How small can Po⁴⁺ be?

The polonium ion Po⁴⁺ has 80 electrons and a fixed nucleus, with H = Σᵢ(−½∇ᵢ² − 84/rᵢ) + W (continuum, nonrelativistic, atomic units), where W sums 1/rᵢⱼ over 3160 pairs. What do bounds on energies prove about ⟨Σrᵢ⟩, ⟨Σrᵢ²⟩ and ⟨Σ1/rᵢ²⟩ in an exact ground state, of energy E?

Bounds are rounded outwards (lower ones down, upper ones up), as are the two percentages that pin ⟨Σ1/rᵢ²⟩. The gap and percentages come from the printed numbers.

The Hartree–Fock determinant [Xe] 4f¹⁴ 5d¹⁰ 6s² ¹S gives E ≤ −20673. So for an observable A and any number t, a lower bound L on H + tA gives, in the ground state, t⟨A⟩ ≥ L − E ≥ L + 20673. Smearing the 80 electrons to Gaussians of width s lowers their repulsion, and their difference from a screening charge (charges q shaped like exp(−r²/a²)) has a positive Coulomb energy. Dropping that square gives Onsager's inequality W ≥ Σᵢu(rᵢ) − D, with u(r) = maxₛ[Σq erf(r/√(a² + s²))/r − 1/(√(2π)s)] and D = ΣΣqq′/√(π(a² + a′²)). That leaves independent electrons, whose lowest levels we add up. At t = 0, (q, a) = (3.7, 0.025), (14.9, 0.093), (34.7, 0.29), (26, 0.84) gives D ≤ 7999.62 (the unrounded sum of self-energies near 218, 952, 1656, 321 and cross terms near 646, 498, 129, 1916, 517, 1146). At a few radii, with one term for each Gaussian and the smeared electron's self-energy last, adding the terms as rounded:

r | best s | u(r) | screened charge 84 − ru
0.01 | 0.013 | 142 + 178 + 135 + 35 − 31 = 459 | 79.4
0.03 | 0.017 | 104 + 172 + 134 + 35 − 23 = 422 | 71.3
0.1 | 0.037 | 36.9 + 125.5 + 128.9 + 34.7 − 10.8 = 315.2 | 52.5
0.3 | 0.087 | 12.3 + 49.6 + 97.0 + 33.3 − 4.6 = 187.6 | 27.7
1 | 0.31 | 3.70 + 14.90 + 34.67 + 23.03 − 1.29 = 75.01 | 9.0
3 | 1.2 | 1.23 + 4.96 + 11.56 + 8.63 − 0.33 = 26.05 | 5.9

Lower bounds on the filled levels of −½∇² − 84/r + u are 1s² −3083.39, 2s² −529.28, 2p⁶ −512.08, 3s² −130.87, 3p⁶ −122.23, 3d¹⁰ −105.69, 4s² −32.16, 4p⁶ −28.24, 4d¹⁰ −20.85, 4f¹⁴ −10.71, 5s² −7.52, 5p⁶ −6.09, 5d¹⁰ −3.67, 6s² −2.35, so E ≥ −13035.02 − 7999.62 ≥ −21035. That gap, 362 or 1.8% of the upper bound's size, gets divided by t, so t can't be small, while a large t distorts the atom.

The virial theorem puts the kinetic energy at T ≤ 21035. Hardy's inequality gives ⟨Σ1/rᵢ²⟩ ≤ 8T ≤ 168280. Filling oscillator shells, 2 × 1.5 + 6 × 2.5 + 12 × 3.5 + 20 × 4.5 + 30 × 5.5 + 10 × 6.5 = 380, gives ⟨Σrᵢ²⟩ ≥ 380²/2T ≥ 3.4. Filling hydrogenic ones gives ⟨Σ1/rᵢ⟩ ≤ 2√((2/2 + 8/8 + 18/18 + 32/32 + 20/50)T) ≤ 609, so ⟨Σrᵢ⟩ ≥ 80²/609 ≥ 10.5. Adding tA to the one-electron potential, and refitting the screening, gives, around the best t:

A | t | L | ⟨A⟩
Σ1/rᵢ² | −0.02 | −21854 | ≤ 59050
Σ1/rᵢ² | −0.05 | −23454 | ≤ 55620
Σ1/rᵢ² | −0.1 | −28699 | ≤ 80260
Σ1/rᵢ² | 0.03 | −20036 | ≥ 21233
Σ1/rᵢ² | 0.07 | −18983 | ≥ 24142
Σ1/rᵢ² | 0.15 | −17432 | ≥ 21606
Σrᵢ | 50 | −19471 | ≥ 24.0
Σrᵢ | 100 | −18124 | ≥ 25.4
Σrᵢ | 200 | −15705 | ≥ 24.8
Σrᵢ² | 50 | −20145 | ≥ 10.5
Σrᵢ² | 100 | −19509 | ≥ 11.6
Σrᵢ² | 200 | −18490 | ≥ 10.9

With the term 100r², (q, a) = (2.4, 0.02), (10.1, 0.067), (20.3, 0.18), (46.9, 0.4) gives D ≤ 9812.92 and, per electron, the lower bounds 1s² −3042.61, 2s² −491.61, 2p⁶ −473.87, 3s² −96.35, 3p⁶ −87.61, 3d¹⁰ −70.75, 4s² 5.00, 4p⁶ 8.95, 4d¹⁰ 16.28, 4f¹⁴ 25.71, 5s² 48.63, 5p⁶ 50.63, 5d¹⁰ 54.04, 5g² 57.18, so H + tA ≥ −9695.28 − 9812.92 ≥ −19509. Hence ⟨Σrᵢ²⟩ ≥ (−19509 + 20673)/100 ≥ 11.6. Compared with t = 0, this filling has 2 more in 5g, with 2 fewer in 6s.

With the term 100r, (q, a) = (2.7, 0.021), (11, 0.072), (26.6, 0.2), (39.6, 0.44) gives D ≤ 9880.73 and, per electron, the lower bounds 1s² −3036.36, 2s² −481.30, 2p⁶ −464.40, 3s² −80.07, 3p⁶ −71.76, 3d¹⁰ −55.93, 4s² 26.55, 4p⁶ 30.38, 4d¹⁰ 37.44, 4f¹⁴ 46.50, 5s² 69.31, 5p⁶ 71.22, 5d¹⁰ 74.56, 5f² 78.13, so H + tA ≥ −8243.14 − 9880.73 ≥ −18124. Hence ⟨Σrᵢ⟩ ≥ (−18124 + 20673)/100 ≥ 25.4.

The term −0.05/r² lowers the effective l of s states to √(¼ − 0.1) − ½ = −0.11. Then (q, a) = (3.4, 0.021), (14.6, 0.086), (34.6, 0.28), (26.7, 0.81) gives D ≤ 8199.50 and, per electron, the lower bounds 1s² −4010.98, 2s² −619.99, 2p⁶ −531.70, 3s² −150.09, 3p⁶ −125.57, 3d¹⁰ −106.14, 4s² −36.70, 4p⁶ −28.66, 4d¹⁰ −20.55, 4f¹⁴ −10.16, 5s² −8.45, 5p⁶ −6.06, 5d¹⁰ −3.52, 6s² −2.51, so H + tA ≥ −15253.72 − 8199.50 ≥ −23454. Hence ⟨Σ1/rᵢ²⟩ ≤ (−23454 + 20673)/(−0.05) ≤ 55620.

For comparison, per electron in the determinant's (not canonical) orbitals:

subshell | ⟨1/r²⟩ | ⟨r⟩ | ⟨r²⟩
1s | 13958 | 0.0180 | 0.000433
2s | 1571 | 0.0756 | 0.00670
2p | 525 | 0.0639 | 0.00493
3s | 362 | 0.190 | 0.0410
3p | 121 | 0.180 | 0.0376
3d | 70.6 | 0.157 | 0.0287
4s | 93.9 | 0.412 | 0.191
4p | 31.2 | 0.414 | 0.194
4d | 17.2 | 0.416 | 0.199
4f | 9.99 | 0.419 | 0.207
5s | 20.6 | 0.902 | 0.908
5p | 6.46 | 0.964 | 1.04
5d | 2.90 | 1.14 | 1.47
6s | 3.34 | 2.13 | 5.03
sum over all 80 | 37167 | 40.2 | 39.9

So ⟨Σ1/rᵢ²⟩, of which 1s supplies 75%, is pinned between 64% and 150% of the determinant's value. The bound on ⟨Σrᵢ⟩ reaches 63% (from T alone, 26%), and that on ⟨Σrᵢ²⟩, of which 5d supplies 37%, reaches 29% (from T alone, 8.5%). Neither gets an upper bound, since for t < 0 the energy is unbounded below.